The lowest band of a two-dimensional electron in a reversing magnetic field

H = −∂²/∂x² + (−i∂/∂y − A(x))² acts in the continuum plane. The field B = A′ is −2 for x < 0, −0.5 for 0 < x < 1.5, −2 for 1.5 < x < 2.5 and 1 for x > 2.5, and A(0) = 0. Enclose E, the bottom of the spectrum.

Bounds are rounded outwards (lower ones down, upper ones up), and the least values of G and the parabolas' minima are rounded down. Gaps come from the printed numbers.

Here A = −2x, −½x, −2x + 2.25 and x − 5.25 in turn. For ψ = e^(iky)f(x), the potential for f is (A − k)², with lowest level E(k). The commutator of the two velocities gives H ≥ −B ≥ −1. Dropping the field altogether gives 0.

From above, take f = −11 + 24x − 4x² on 0.5 < x < 5.5, and 0 elsewhere.
x | ∫f² | ∫f′² | ∫Af² | ∫A²f²
0.5 to 1.5 | 1448/15 | 784/3 | −892/15 | 7897/210
1.5 to 2.5 | 6488/15 | 208/3 | −2434/3 | 69593/42
2.5 to 5.5 | 5688/5 | 336 | −9918/5 | 275517/70
The best k is ⟨A⟩ ≈ −1.71264, with energy 0.4000 + 3.3783 − 2.9331, so E ≤ 0.846.

At k = −1.8, for any continuous F, expanding ∫(f′ + Ff)² ≥ 0 bounds E(k) by the least of G = F′ − F² + (A + 1.8)².
x | F | G | least
below 0 | −2.12 + 1.8x | 0.5456 + 0.432x + 0.76x² | 0.484
0 to 0.5 | −2.12 + 1.76x | 0.5056 + 5.6624x − 2.8476x² | 0.505
0.5 to 1 | −1.32 + 0.16x | 1.6576 − 1.3776x + 0.2244x² | 0.504
1 to 1.5 | −1.52 + 0.36x | 1.2896 − 0.7056x + 0.1204x² | 0.502
1.5 to 2 | −2.24 + 0.84x | 12.2249 − 12.4368x + 3.2944x² | 0.487
2 to 2.5 | −2.16 + 0.8x | 12.5369 − 12.744x + 3.36x² | 0.488
2.5 to 3 | −0.86 + 0.28x | 11.4429 − 6.4184x + 0.9216x² | 0.482
3 to 3.5 | −1.7 + 0.56x | 9.5725 − 4.996x + 0.6864x² | 0.494
3.5 to 4 | −1.7 + 0.56x | 9.5725 − 4.996x + 0.6864x² | 0.481
4 to 4.5 | −1.38 + 0.48x | 10.4781 − 5.5752x + 0.7696x² | 0.490
above 4.5 | −3.72 + x | −0.9359 + 0.54x | 1.494
So E(−1.8) ≥ 0.481, against an uncertified estimate of 0.735.

Outside −6.75 ≤ k ≤ 4, |A − k| ≥ 4 for 0 ≤ x ≤ 2.5. Any zero of A − k then has 2.5 magnetic lengths of uniform field on each side. Cut out with Neumann ends, that oscillator starts above 0.98|B|, and the potential is higher everywhere else, so E(k) ≥ 0.98. In between, E(k) − k² is a minimum of functions linear in k, so it's concave and lies above its chords. Fine step potentials bound E(k) at each node:
k | E(k) ≥ | parabola below E back to the last node (rounded) | its minimum
−6.75 | 21.267 | – | –
−3 | 1.723 | k² + 4.5383k + 6.3378 | 1.723 at −3
−2 | 0.762 | k² + 4.0390k + 4.8400 | 0.761 at −2.02
−1.8 | 0.735 | k² + 3.6650k + 4.0920 | 0.733 at −1.83
−1.73 | 0.735 | k² + 3.5300k + 3.8490 | 0.733 at −1.765
−1.6 | 0.745 | k² + 3.4069k + 3.6361 | 0.734 at −1.70
−1.5 | 0.761 | k² + 3.2600k + 3.4010 | 0.745 at −1.6
−1.1 | 0.852 | k² + 2.8275k + 2.7523 | 0.753 at −1.41
−0.6 | 0.917 | k² + 1.8300k + 1.6550 | 0.817 at −0.92
0 | 0.996 | k² + 0.7317k + 0.9960 | 0.862 at −0.37
1 | 0.999 | k² − 0.9970k + 0.9960 | 0.747 at 0.50
2 | 0.999 | k² − 3.0000k + 2.9990 | 0.749 at 1.50
3 | 0.999 | k² − 5.0000k + 6.9990 | 0.749 at 2.50
4 | 0.999 | k² − 7.0000k + 12.9990 | 0.749 at 3.50
The weakest stretch, −1.8 to −1.73, gives E ≥ 0.733.

Finite elements at k = −1.764 give E ≤ 0.73461. Adding nodes where the bound is weakest, with each E(k) bounded to five places:
nodes | weakest k | lower | gap/max abs(B) | seconds
2 | −0.43 | −19 | 9.9 | 1
4 | −1.87 | −2.6 | 1.7 | 2
7 | 3.00 | −0.01 | 0.37 | 2
11 | −2.22 | 0.715 | 0.0098 | 4
16 | −1.77 | 0.73436 | 1.3e-4 | 5
17 | −1.71 | 0.73445 | 8.0e-5 | 5
With 17 nodes, the parabolas stay above the unrounded upper bound outside [−1.8, −1.6], so any minimizing k lies there.

At k = −1.764, ⟨x⟩ ≈ 2.97, ⟨(A − k)²⟩ ≈ 0.416 and E″ ≈ 0.91, and the regions hold 4.3e-4, 0.05537, 0.24910 and 0.69510 of the state (uncertified). The band dips at least 0.265 below the bulk Landau level 1.